Weighted clusters for the spin-1/2 Heisenberg model on the simple cubic lattice with third-neighbour bonds, J = (−1, 0.4)

Spins 1/2 sit on the infinite simple cubic lattice with third-neighbour bonds. Its 3D cell has one site (A), and A(1,0,0) is A shifted by (1,0,0) cells. Each cell's seven bonds form two symmetry classes:
class 1, J₁ = −1: A–A(1,0,0), A–A(0,1,0), A–A(0,0,1) (first neighbours, making a connected net)
class 2, J₂ = 0.4: A–A(1,1,1), A–A(1,1,−1), A–A(1,−1,1), A–A(1,−1,−1) (third neighbours, making separate nets)
H = Σ J Sᵢ·Sⱼ counts each bond once, with ħ = 1. Bound the ground-state energy per site, e.

Bounds are rounded outwards (lower ones down, upper ones up), and a tiny safety margin can shift even round values. Unless stated otherwise, gaps and percentages come from the printed numbers.

Let c₁, c₂ be the means of ⟨S·S⟩ over each class. Then e = −3c₁ + 1.6 c₂. Adding angular momenta shows −c₁ ≥ −1/4 on a bond and 8c₂ ≥ −5/2 on an eight-arm star. Multiplying by 3 and 0.2 and summing gives e ≥ −1.2500.

Any state bounds e from above. These repeat a unit along the given cell vectors, perhaps with commuting or disjoint gates on top, so that interval arithmetic can evaluate them on the infinite lattice.
optimized unit | repeated by | e ≤
two unentangled spins | (1,0,0) (0,1,0) (0,0,2) | −0.65 + 10⁻⁶
two spins with 14 commuting gates exp(−iθSᶻSᶻ), one a bond, in local axes | (1,0,0) (0,1,0) (0,0,2) | −0.7206
one 16-site cluster | (2,−1,2) (1,2,0) (1,−1,−2) | −0.6794
one 16-site cluster joined by four 4-site gates | (2,−1,2) (1,2,0) (1,−1,−2) | −0.6886

For Anderson's cluster bound, spread one cell's total couplings, −3 for c₁ and 1.6 for c₂, over the matching terms in a cluster, to make an operator W. Averaged over its symmetry copies, ⟨W⟩ = e in the ground state, so e ≥ λ for its lowest eigenvalue λ. The weights can be tuned, and other terms added with weights that cancel over equivalent places, since neither changes that average. These are six of 47 clusters tried with tuned weights, each the best trade-off of bound and simplicity in its size range, except III, picked as a weaker contrast:
I, a class-2 square with one of its 45 neighbours: A, A(1,1,1), A(2,0,0), A(1,−1,−1), A(1,0,0)
II, a class-1 square with four of its 40 neighbours: A, A(1,0,0), A(1,1,0), A(0,1,0), A(0,1,1), A(0,1,−1), A(−1,0,0), A(1,2,0)
III, a class-2 bond with six of its 26 neighbours: A, A(1,1,1), A(1,0,0), A(0,1,0), A(0,0,1), A(1,1,0), A(1,0,1), A(0,1,1)
IV, a square with seven of its 41 neighbours: A, A(1,0,0), A(0,1,1), A(−1,0,0), A(0,−1,−1), A(0,1,0), A(0,0,1), A(0,1,−1), A(0,−1,1), A(1,1,1), A(−1,1,1)
V, a class-2 square with eight of its 42 neighbours: A, A(1,1,1), A(2,0,0), A(1,1,−1), A(1,0,0), A(1,1,0), A(0,1,0), A(2,1,0), A(1,0,1), A(1,0,−1), A(0,−1,0), A(2,−1,0)
VI, a class-2 bond with 14 of its 26 neighbours: A, A(1,1,1), A(−1,−1,−1), A(2,2,2), A(1,0,0), A(0,1,0), A(0,0,1), A(1,1,0), A(1,0,1), A(0,1,1), A(2,0,0), A(0,2,0), A(0,0,2), A(1,1,−1), A(1,−1,1), A(−1,1,1)

The table has certified lower bounds on e, with the number of free weights in brackets. The gap is from a row's best bound to the best trial state's energy, relative to that energy's magnitude, 0.7206.
cluster | sites | bonds by class | equal weights | tuned weights | added pair terms | added four-site terms | gap | seconds
I | 5 | 2+4 | −1.4315 | none free | none free | none free | 99% | <0.1
II | 8 | 8+6 | −1.1153 | −1.0796 (4) | −1.0089 (8) | −0.9974 (25) | 38% | 0.3
III | 8 | 12+4 | −1.3704 | none free | none free | none free | 90% | 0.1
IV | 11 | 10+10 | −1.0795 | −1.0178 (7) | −0.9316 (19) | −0.9097 (136) | 26% | 42
V | 12 | 15+12 | −1.0071 | −0.9410 (9) | −0.9116 (23) | not run | 27% | 1
VI | 16 | 18+18 | −0.9647 | −0.8997 (6) | −0.8739 (11) | not run | 21% | 29
On VI, tuned weights close 27% of the gap from −0.9647 and added pair terms 11%.

Number the sites of VI from 1 to 16. Each row's terms share its weight evenly.
for | terms | equal weight | mean in a ground state of that W | tuned weight
c₁ | 1–5, 1–6, 1–7, 2–8, 2–9, 2–10 | −1 | 0.128 | −1.316
c₁ | 5–8, 5–9, 6–8, 6–10, 7–9, 7–10 | −1 | 0.052 | −1.29
c₁ | 5–11, 6–12, 7–13, 8–14, 9–15, 10–16 | −1 | 0.158 | −0.394
c₂ | 1–2 | 4/45 | −0.292 | 0.306
c₂ | 1–3, 2–4 | 8/45 | −0.398 | 0.229
c₂ | 1–14, 1–15, 1–16, 2–11, 2–12, 2–13 | 8/15 | −0.316 | 0.797
c₂ | 5–10, 6–9, 7–8 | 4/15 | −0.595 | 0.193
c₂ | 11–14, 11–15, 12–14, 12–16, 13–15, 13–16 | 8/15 | −0.381 | 0.075
Equal weights let c₂ be −0.595 on 5–10 but −0.292 on the equivalent 1–2. Tuning gives these two terms the weights 0.064 and 0.31, and both means become −0.329 in a mixture of the tuned W's lowest states. For total Sᶻ = 0, 1, 2, 3, 4, W's lowest levels are −0.8996, −0.8996, −0.8996, −0.8996, −0.8838, and no other sector goes below the least of them. With these rounded weights, interval Cholesky factorization proves W ≥ −0.8997, so e ≥ −0.8997.

That optimum still tells apart operators that the lattice makes equivalent. Added terms equalize the sets (a), (b) and (c) in turn, each the best of up to four tried, using four of the five further free weights.
set | added terms | mean just before its turn | weight
(a) | S·S on 1–8, 1–9, 1–10, 2–5, 2–6, 2–7 | −0.075 | 0.09
(a) | S·S on 5–6, 5–7, 6–7, 8–9, 8–10, 9–10 | −0.004 | 0.41
(a) | S·S on 5–14, 5–15, 6–14, 6–16, 7–15, 7–16, 8–11, 8–12, 9–11, 9–13, 10–12, 10–13 | −0.098 | −0.5
(b) | S·S on 3–5, 3–6, 3–7, 4–8, 4–9, 4–10 | −0.180 | 0.13
(b) | S·S on 5–16, 6–15, 7–14, 8–13, 9–12, 10–11 | −0.206 | −0.13
(c) | S·S on 3–14, 3–15, 3–16, 4–11, 4–12, 4–13 | 0.227 | −0.25
(c) | S·S on 11–12, 11–13, 12–13, 14–15, 14–16, 15–16 | 0.234 | 0.25
The eight earlier weights are now −2.3, −0.69, −0.01, 0.38, 0.24, 0.97, −0.01, 0.02. With this rounding, W ≥ −0.8745, so e ≥ −0.8745, a gain of 0.0252. With unrounded weights, the three steps bring 94%, 3% and 3% of the gain. The table's −0.8739 comes from a separate certificate, with all eleven free weights tuned to seven decimals.

The best lower bound is the table's entry for VI with added pair terms, whose certificate isn't printed. So −0.8739 ≤ e ≤ −0.7206, which is 0.0706 to 0.2239 below the unentangled state's −0.65. Diagonalizing 15 sites with periods (2,0,−1) (1,0,2) (0,3,0) gives an uncertified −0.6462, which the upper bound rules out for the infinite lattice.
uncertified mean | optimum of cluster VI | best trial state | difference × coefficient in e
c₁ | 0.1190 | 0.0987 | 0.0609
c₂ | −0.3231 | −0.2653 | 0.0925
The last column adds up to 0.1534, which differs from cluster VI's gap of 0.1533 owing to rounding.

Retuning cluster V, without added terms, at other values of J₂ gives these bounds, beside its uncertified means:
J₂ | e ≥ | c₁ | c₂
−0.2 | −0.9501 | 0.25 | 0.25
0 | −0.7501 | 0.25 | 0.25
0.2 | −0.6755 | 0.15 | −0.30
0.6 | −1.2271 | 0.12 | −0.36
0.8 | −1.5190 | 0.12 | −0.37
1.2 | −2.1093 | 0.11 | −0.37
Used as a trial state at another J₂, the original ground state has energy e + (4c₂)(J₂ − 0.4), which can't be below that row's bound. Since e ≤ −0.7206, J₂ = 1.2 gives c₂ ≥ (−2.1093 + 0.7206)/3.2 ≥ −0.434 and J₂ = 0.2 gives c₂ ≤ (−0.6755 + 0.7206)/(−0.8) ≤ −0.056.